Bottom of the lowest band, from local energies, in an oblique lattice with plane group p1

A particle in the infinite continuum has H = −∇² + V, where

V = −0.6 C₁ − 0.6 C₂ − 0.5 C₃
C₁ = cos x
C₂ = cos y
C₃ = sin(x + y)

The coordinates are the phases bᵢ·r of the cell's reciprocal basis, so ∇² = ∂x² + 0.5∂x∂y + 1.25∂y², with energies in units of ħ²b₁²/2m. Reciprocal vectors G = (h, j) have integer entries, and |G|² = h² + 0.5hj + 1.25j². Bound the least energy E₀, which is measured from V's mean.

Bounds and percentage ranges are rounded outwards (lower limits down, upper ones up). Percentages come from the printed numbers.

Term by term V ≥ −(0.6×1 + 0.6×1 + 0.5×1) = −1.7, and subdividing the cell proves V ≥ v = −1.48. To improve on E₀ ≥ −1.48, write H = (∇ + ∇S)†·(∇ + ∇S) + ε, with S real and periodic. Here ε = V + ∇²S − |∇S|² is the local energy of exp(−S). The first term is nonnegative and annihilates exp(−S), so min ε ≤ E₀ ≤ max ε (Barta).

Build S from C₁, C₂ and C₃. Each symmetrized wave C below has −∇²C = tC, so its coefficient in ∇Cᵢ·∇Cⱼ is that in CᵢCⱼ times (tᵢ + tⱼ − t)/2.

wave | t | size at most
C₁ | 1 | 1
C₂ | 1.25 | 1
C₃ | 2.75 | 1
C₄ = sin x | 1 | 1
C₅ = sin y | 1.25 | 1
C₆ = cos(x − y) | 1.75 | 1
C₇ = cos(x + y) | 2.75 | 1
C₈ = cos 2x | 4 | 1
C₉ = cos 2y | 5 | 1
C₁₀ = sin(2x + y) | 6.25 | 1
C₁₁ = sin(x + 2y) | 7 | 1
C₁₂ = cos(2x + 2y) | 11 | 1

C₁² = 1/2 + (1/2) C₈, so |∇C₁|² = 1/2 − (1/2) C₈
C₁C₂ = (1/2) C₆ + (1/2) C₇, so ∇C₁·∇C₂ = (1/8) C₆ − (1/8) C₇
C₁C₃ = (1/2) C₅ + (1/2) C₁₀, so ∇C₁·∇C₃ = (5/8) C₅ − (5/8) C₁₀
C₂² = 1/2 + (1/2) C₉, so |∇C₂|² = 5/8 − (5/8) C₉
C₂C₃ = (1/2) C₄ + (1/2) C₁₁, so ∇C₂·∇C₃ = (3/4) C₄ − (3/4) C₁₁
C₃² = 1/2 − (1/2) C₁₂, so |∇C₃|² = 11/8 + (11/8) C₁₂

For S = s₁C₁ + s₂C₂ + s₃C₃, ε has mean −0.5 s₁² − 0.625 s₂² − 1.375 s₃², and its terms include C₁ times −0.6 − s₁, C₂ times −0.6 − 1.25 s₂ and C₃ times −0.5 − 2.75 s₃.

The coefficients −0.6, −0.48 and −2/11 would make ∇²S cancel V. Tuned for a term-by-term estimate, S = −0.22 C₁ − 0.24 C₂ − 0.18 C₃ gives
ε = −0.10475 − 0.38 C₁ − 0.3 C₂ − 0.005 C₃ − 0.0648 C₄ − 0.0495 C₅ − 0.0132 C₆ + 0.0132 C₇ + 0.0242 C₈ + 0.036 C₉ + 0.0495 C₁₀ + 0.0648 C₁₁ − 0.04455 C₁₂.
The waves add up to at most 1.0448 in size, so E₀ ≥ −1.150.

Tuned for the true minimum, S = −0.3 C₁ − 0.26 C₂ − 0.15 C₃ gives
ε = −0.1181875 − 0.3 C₁ − 0.275 C₂ − 0.0875 C₃ − 0.0585 C₄ − 0.05625 C₅ − 0.0195 C₆ + 0.0195 C₇ + 0.045 C₈ + 0.04225 C₉ + 0.05625 C₁₀ + 0.0585 C₁₁ − 0.0309375 C₁₂.
At (0, 0), ε ≈ −0.637, and subdivision proves −0.646 ≤ ε ≤ 0.60 everywhere.

Since min ε is concave in S, it can be maximized numerically, and then proved by subdivision. The listed waves join S in order of their terms' sizes in the last ε above. The shortfall is measured from the upper end of −0.3449 ≤ E₀ ≤ −0.3448, which Ritz's method and a Schur complement give in 423 fully symmetric functions (the ground state is positive, so it has that symmetry).

waves in S | rounded coefficients of C₁, C₂, C₃ | E₀ ≥ | relative shortfall | time
C₁, C₂ and C₃ | −0.30, −0.26, −0.15 | −0.645 | 87% | 51 ms
+ C₄, C₁₁ | −0.34, −0.33, −0.15 | −0.587 | 70% | 63 ms
+ C₅, C₈, C₁₀ | −0.46, −0.36, −0.12 | −0.453 | 31% | 75 ms
+ C₆, C₇, C₉, C₁₂ | −0.44, −0.37, −0.15 | −0.425 | 23% | 83 ms
+ 12 more from the previous row's ε | −0.47, −0.39, −0.16 | −0.390 | 13% | 0.2 s
+ 24 more from the previous row's ε | −0.48, −0.39, −0.17 | −0.372 | 7.9% | 0.5 s

Second-order perturbation theory gives −0.6²×(1/2)/1 − 0.6²×(1/2)/1.25 − 0.5²×(1/2)/2.75 ≈ −0.3695, which is provably too low, by 7.1% to 7.2% of |E₀|.

Scale V by λ, and compare the first row's bound and relative shortfall with those of the Schur complement on the 9 functions of least t, which lowers λV among the rest to a floor proved afresh for each λ. Barta's bounds use the unrounded coefficients.

λ | E₀ at most | floor of λV | rounded coefficients in S | Barta | Schur
0.25 | −0.0230019 | −0.369 | −0.12, −0.098, −0.047 | −0.0713 (210%) | −0.0230053 (0.015%)
1 | −0.3448 | −1.48 | −0.30, −0.26, −0.15 | −0.645 (87%) | −0.3477 (0.84%)
4 | −3.22 | −5.9 | −0.64, −0.56, −0.39 | −3.93 (22%) | −3.78 (17%)
16 | −18.0 | −23.6 | −1.3, −1.2, −0.89 | −19.3 (7.2%) | −24.2 (34%)

Barta's bound is the higher only at λ = 16.